An electron in a nanocrystal of tetrahedral symmetry with 10 facets

In nm, the crystal is cut out by x ≤ 5 and x + y + z ≤ 9, with their images under permutations of x, y and z and changes of two signs. Bound the lowest eigenvalue λ of the continuum −∇² with hard walls, and the confinement energy 38.1λ/m meV for an effective mass of m = 0.13 electron masses.

Bounds are rounded outwards (lower ones down, upper ones up). Gaps, percentages and energies in meV come from the printed bounds.

facet | copies | corners | area | distance from (0, 0, 0) | copies×area/distance
x = 5 | 6 | (5, 1, −5), (5, 5, −5), (5, 5, −1), (5, −1, 5), (5, −5, 5), (5, −5, 1) | 64 | 5 | 384/5
x + y + z = 9 | 4 | (5, 5, −1), (−1, 5, 5), (5, −1, 5) | 18√3 | 3√3 | 24

The volume is 640 + 216 = 856, and a ball of that volume has a lower level (Faber–Krahn), so λ ≥ 0.2844. A trial state that is constant on scaled copies of the surface gives λ ≤ π²Σ(area/distance)/(3×volume) ≈ π²×100.80/(3×856.00), at most 0.3875.

The section at height z or −z has the area S = 98 − 2z² for 0 ≤ z ≤ 1 and 99 − 2z − z² for 1 ≤ z ≤ 5. By Faber–Krahn in the plane it costs at least V = (2.4048255…)²π/S, so the lowest level of −f″ + Vf is a lower bound. With each slab's least V, integrate −f″ + Vf = 0.293f downwards from f(5) = 0:

down to z | largest S | V ≥ | −f′/f
4.75 | 66.94 | 0.271 | 4.00
4.5 | 69.75 | 0.260 | 1.99
4.25 | 72.44 | 0.250 | 1.32
4 | 75.00 | 0.242 | 0.985
3.75 | 77.44 | 0.234 | 0.778
3.5 | 79.75 | 0.227 | 0.637
3.25 | 81.94 | 0.221 | 0.534
3 | 84.00 | 0.216 | 0.454
2.75 | 85.94 | 0.211 | 0.389
2.5 | 87.75 | 0.207 | 0.335
2.25 | 89.44 | 0.203 | 0.288
2 | 91.00 | 0.199 | 0.247
1.75 | 92.44 | 0.196 | 0.210
1.5 | 93.75 | 0.193 | 0.175
1.25 | 94.94 | 0.191 | 0.144
1 | 96.00 | 0.189 | 0.113
0.75 | 96.88 | 0.187 | 0.084
0.5 | 97.50 | 0.186 | 0.056
0.25 | 97.88 | 0.185 | 0.029
0 | 98.00 | 0.185 | 0.0019

With no node and f still growing at the middle, λ ≥ 0.293. Among states even under x ↔ y and x ↔ −y, Liu's Crouzeix–Raviart bound (9724 faces) puts the first two levels above 0.290 and 0.541. Given the second, Lehmann–Goerisch turns each Ritz upper bound into a lower one, here with polynomials on 52 tetrahedra:

degree | functions | lower | upper | gap/upper | time
2 | 62 | 0.303 | 0.323 | 6.2% | 20 ms
3 | 217 | 0.31409 | 0.31490 | 0.26% | 40 ms
4 | 524 | 0.31450 | 0.31462 | 0.038% | 80 ms
6 | 1802 | 0.314570 | 0.314582 | 0.0038% | 0.4 s

With 0.314570 ≤ λ ≤ 0.314582, the energy is 92.1932 to 92.1968 meV, of which Faber–Krahn proves 90% and the slices 93%. The lowest level that is odd under x ↔ y lies in [0.62946, 0.63006], by the same method, so it is 92.28 to 92.47 meV higher.